Gap of an Ising-like XXZ ferromagnet on the tetragonal lattice

Spins ½ sit on the tetragonal lattice (each site has 4 in-plane bonds and 2 interlayer bonds). H sums a term h over the bonds: P + (2/3)Q on in-plane bonds and 2P + 2Q on interlayer bonds, where P projects on |↑↑⟩ − |↓↓⟩ and Q on the singlet. Bound the least nonzero level Δ in the limit of large tori.

All bounds are rounded outwards (lower ones down, upper ones up). The percentage width comes from the printed bounds.

In Pauli matrices, h = 5/12 − (5/12)XX′ + (1/12)YY′ + (1/12)ZZ′ on in-plane bonds and h = 1 − XX′ on interlayer bonds. The two uniform products of |↑⟩ ± |↓⟩ have zero energy, and overlap by 0 per site.

Upper bounds. Call one ground state's spin 0 and the orthogonal spin 1. Then h on in-plane bonds gives 01 the energy 5/6, with amplitude 1/6 for 01 ↔ 10; h on interlayer bonds gives 01 the energy 2, with amplitude 0 for 01 ↔ 10. Waves of a few flips become orthogonal to both ground states on large tori. One flip spread evenly over all sites costs 4 × 1 + 2 × 2 = 8. The best one-flip Bloch wave found gives Δ ≤ 6.66667.

Lower bounds come from H² ≥ γH. In H², products of disjoint bonds are ≥ 0, and adjacent ones obey {h,h′} ≥ −c(h + h′), with c set by the worse parity sector of three spins:
in-plane then in-plane, on ↑↑↑, ↓↓↑, ↓↑↓, ↑↓↓: h + h′ = [[6,−3,0,−3], [−3,5,−2,0], [0,−2,4,−2], [−3,0,−2,5]]/6, {h,h′} = [[18,−15,12,−15], [−15,12,−10,13], [12,−10,8,−10], [−15,13,−10,12]]/36, c = 1/30
in-plane then interlayer, on ↑↑↑, ↓↓↑, ↓↑↓, ↑↓↓: h + h′ = [[9,−3,0,−6], [−3,9,−6,0], [0,−6,8,−2], [−6,0,−2,8]]/6, {h,h′} = [[6,−6,5,−5], [−6,6,−5,5], [5,−5,4,−4], [−5,5,−4,4]]/6, c = (−12 + √165)/21 ≤ 0.041
interlayer then interlayer, on ↑↑↑, ↓↓↑, ↓↑↓, ↑↓↓: h + h′ = [[2,−1,0,−1], [−1,2,−1,0], [0,−1,2,−1], [−1,0,−1,2]], {h,h′} = [[2,−2,2,−2], [−2,2,−2,2], [2,−2,2,−2], [−2,2,−2,2]], c = 0
Also (2/3)h ≤ h² ≤ h on in-plane bonds and h² = 2h on interlayer bonds. So the weakest bonds, the in-plane ones, are left with γ = 2/3 − 6 × 1/30 − 4 × 0.041, and Δ ≥ 227/750.

Knabe's argument squares the star of bonds at each site, which counts each adjacent pair once and each h² twice. The star of 6 has gap ≥ 0.816. Then the weakest bonds, the interlayer ones, are left with γ = 0.816 + 0.816 − 2 ≈ −0.37, which proves nothing.
The squares of bonds have gap (11 − √37)/3 ≥ 1.639 or 4/3. Square each instead, correct the count of h², and pay c for the adjacent pairs left over. Then the weakest bonds, the interlayer ones, are left with γ = 4 × 1.639 − 6 − 2 × 0, and Δ ≥ 0.556.

A semidefinite program instead splits H² − γH, sharing out its nearby products and each P and Q among clusters so that every cluster's operator is ≥ 0:
clusters added | shapes so far | unknown weights | Δ ≥ | seconds
three connected sites | 4 | 10 | 0.560 | 0.04
a site with its neighbours and all their mutual bonds | 5 | 18 | 0.784 | 0.1
loops of 4 sites | 7 | 29 | 3.99 | 0.1
all connected sets of 4 | 21 | 125 | 4.05 | 0.3
all connected sets of 5 | 80 | 839 | 4.12 | 3
two loops with a common bond, up to 7 sites | 85 | 918 | 6.66657 | 3
Without the products of disjoint bonds, the last row would give 0.797.

So 6.66657 ≤ Δ ≤ 6.66667, a width of 0.0015% of the upper bound.